Weighted clusters for the spin-1 bilinear-biquadratic model on a modulated honeycomb lattice, J = (1, 0.8, 0.5), b = −1

Spins 1 sit on an infinite honeycomb lattice with a periodic pattern of couplings. Its 2D cell has eight sites (A1 to A6, B1, B2), and B1(−1,1) is B1 shifted by (−1,1) cells. Each cell's twelve bonds form three symmetry classes:
class 1, J₁ = 1: A1–A3, A2–A4, A5–A6 (making dimers)
class 2, J₂ = 0.8: A1–A2, A3–A6, A4–A5 (making dimers)
class 3, J₃ = 0.5: A1–B2, A2–B1, A3–B1(−1,1), A4–B2(0,−1), A5–B1(−1,0), A6–B2(−1,0) (making three-arm stars)
H = Σ J [Sᵢ·Sⱼ + b (Sᵢ·Sⱼ)²] counts each bond once, with b = −1 and ħ = 1. Bound the ground-state energy per site, e.

Bounds are rounded outwards (lower ones down, upper ones up). Unless stated otherwise, gaps and percentages come from the printed numbers.

Let c₁, c₂, c₃ be the means of ⟨S·S⟩ over each class and q₁, q₂, q₃ those of ⟨(S·S)²⟩ over each class. Then e = 0.375 c₁ + 0.3 c₂ + 0.375 c₃ − 0.375 q₁ − 0.3 q₂ − 0.375 q₃. One bond has S·S = −2, −1, 1 at total spin 0, 1, 2, with levels −6, −2, 0 in class 1; −4.8, −1.6, 0 in class 2; −3, −1, 0 in class 3. Term by term, e ≥ −(3/8) × 6 − (3/8) × 4.8 − (3/4) × 3 = −6.3000.

Any state bounds e from above. These repeat a unit along the given cell vectors, perhaps with commuting or disjoint gates on top, so that interval arithmetic can evaluate them on the infinite lattice.
optimized unit | repeated by | e ≤
eight unentangled spins | (1,0) (0,1) | −3.15 + 10⁻⁶
one 8-site cluster | (1,0) (0,1) | −3.6819
one 9-site and one 7-site cluster joined by four 3-site gates | (1,0) (1,−2) | −3.7652

For Anderson's cluster bound, spread one cell's total couplings, 3 for c₁, 2.4 for c₂, 3 for c₃, −3 for q₁, −2.4 for q₂ and −3 for q₃, over the matching terms in a cluster, to make an operator W. Averaged over its symmetry copies, ⟨W⟩ = 8e in the ground state, so e ≥ λ/8 for its lowest eigenvalue λ. The weights can be tuned, and other terms added with weights that cancel over equivalent places, since neither changes that average. These are five of 36 clusters tried with tuned weights, each the best trade-off of bound and simplicity in its size range, except IV, picked as a weaker contrast:
I, A1 with its three neighbours and one further site: A1, A3, B2, A2, B1(−1,1)
II, a class-1 bond with its four neighbours: A1, A3, A2, A6, B2, B1(−1,1)
III, A1 with its three neighbours and four further sites: A1, A3, B2, A2, A4(0,1), B1(−1,1), A6, A4
IV, a class-2 bond with its four neighbours and two further sites: A1, A2, A3, A4, B1, B2, A4(0,1), A3(1,−1)
V, a class-2 bond with its four neighbours and four further sites: A1, A2, A3, A4, B1, B2, A5, A6, B2(0,−1), B1(−1,1)

The table has certified lower bounds on e, with the number of free weights in brackets. The gap is from a row's best bound to the best trial state's energy, relative to 2.3652, that state's depth below the infinite-temperature energy −1.4.
cluster | sites | bonds by class | equal weights | tuned weights | added pair terms | added four-site terms | gap | seconds
I | 5 | 1+1+2 | −4.1956 | −4.0551 (2) | −4.0506 (4) | none free | 12% | 0.1
II | 6 | 1+2+2 | −4.0505 | none free | none free | none free | 12% | <0.1
III | 8 | 2+2+3 | −4.2366 | −3.9652 (8) | −3.9399 (24) | −3.9388 (45) | 7.3% | 5
IV | 8 | 2+1+4 | −4.3944 | −4.0058 (2) | none free | none free | 10% | 0.7
V | 10 | 3+3+4 | −4.1042 | −3.9382 (6) | −3.9089 (24) | not run | 6.1% | 27
On V, tuned weights close 49% of the gap from −4.1042 and added pair terms 8.6%.

Number the sites of III from 1 to 8. Each row's terms share its weight evenly.
for | terms | equal weight | mean in a ground state of that W | tuned weight
c₁ | 1–2 | 1.5 | −1.229 | 3
c₁ | 4–8 | 1.5 | −1.853 | 0
c₂ | 1–4 | 1.2 | −0.734 | 1.8
c₂ | 2–7 | 1.2 | −1.329 | 0.6
c₃ | 1–3 | 1 | −0.865 | 2.1
c₃ | 2–6 | 1 | −1.136 | 0.8
c₃ | 3–5 | 1 | −1.779 | 0.1
q₁ | 1–2 | −1.5 | 2.561 | −2.4
q₁ | 4–8 | −1.5 | 3.670 | −0.6
q₂ | 1–4 | −1.2 | 1.991 | −1.3
q₂ | 2–7 | −1.2 | 2.693 | −1.1
q₃ | 1–3 | −1 | 2.132 | −1.4
q₃ | 2–6 | −1 | 2.399 | −1.1
q₃ | 3–5 | −1 | 3.515 | −0.5
Equal weights let q₃ be 2.132 on 1–3 but 3.515 on the equivalent 3–5. Tuning gives these two terms the weights −1.4 and −0.50, and both means become 2.514 in a mixture of the tuned W's lowest states. For total Sᶻ = 0, 1, 2, 3, 4, W's lowest levels are −31.7246, −31.7246, −31.7246, −30.2661, −29.1484, and no other sector goes below the least of them. With these rounded weights, interval Cholesky factorization proves W ≥ −31.7247, so e ≥ −3.9656. The table's −3.9652 comes from a separate certificate, with the weights tuned to seven decimals.

That optimum still tells apart operators that the lattice makes equivalent. Added terms equalize the sets (a), (b) and (c) in turn, each the best of up to four tried, using six of the 16 further free weights.
set | added terms | mean just before its turn | weight
(a) | S·S on 1–7 | 0.794 | −0.74
(a) | S·S on 1–8 | 0.705 | −0.9
(a) | S·S on 2–4 | 0.798 | 1.21
(a) | S·S on 7–8 | 0.867 | 0.43
(b) | S·S on 2–8 | −0.723 | 0.36
(b) | S·S on 4–7 | −0.879 | −0.36
(c) | S·S on 3–4 | 0.864 | −0.58
(c) | S·S on 5–6 | 0.875 | −0.07
(c) | S·S on 6–7 | 0.908 | 0.65
The 14 earlier weights are now 3.35, −0.35, 1.4, 1, 1.51, 1.42, 0.07, −2.61, −0.39, −1.55, −0.85, −1.75, −0.75, −0.5. With this rounding, W ≥ −31.5556, so e ≥ −3.9445, a gain of 0.0211. With unrounded weights, the three steps bring 73%, 18% and 9% of the gain. The table's −3.9399 comes from a separate certificate, with all 24 free weights tuned to seven decimals.

The best lower bound is the table's entry for V with added pair terms, whose certificate isn't printed. So −3.9089 ≤ e ≤ −3.7652, which is 0.6152 to 0.7589 below the unentangled state's −3.15. Diagonalizing 8 sites with periods (1,0) (0,1) gives an uncertified −3.9621, which the lower bound rules out for the infinite lattice.
uncertified mean | optimum of cluster V | best trial state | difference × coefficient in e
c₁ | −1.2595 | −1.4201 | −0.0602
c₂ | −0.9912 | −1.0574 | −0.0199
c₃ | −1.3429 | −1.0007 | 0.1283
q₁ | 2.5924 | 2.7977 | −0.0770
q₂ | 2.2082 | 2.2739 | −0.0197
q₃ | 2.6694 | 2.1572 | 0.1921
The last column adds up to 0.1436, which differs from cluster V's gap of 0.1437 owing to rounding.

Retuning cluster III, without added terms, at other values of b gives these bounds, beside some of its uncertified means:
b | e ≥ | q₁ | q₂ | q₃
−1.75 | −5.9831 | 2.76 | 2.38 | 2.56
−1.5 | −5.3073 | 2.74 | 2.38 | 2.55
−1.25 | −4.6343 | 2.73 | 2.38 | 2.53
−0.75 | −3.3013 | 2.67 | 2.36 | 2.49
−0.5 | −2.6449 | 2.62 | 2.34 | 2.46
0 | −1.3702 | 2.43 | 2.27 | 2.34
Used as a trial state at another b, the original ground state has energy e + (0.375 q₁ + 0.3 q₂ + 0.375 q₃)(b + 1), which can't be below that row's bound. Since e ≤ −3.7652, b = 0 gives 0.375 q₁ + 0.3 q₂ + 0.375 q₃ ≥ (−1.3702 + 3.7652)/1 ≥ 2.395 and b = −1.75 gives 0.375 q₁ + 0.3 q₂ + 0.375 q₃ ≤ (−5.9831 + 3.7652)/(−0.75) ≤ 2.958.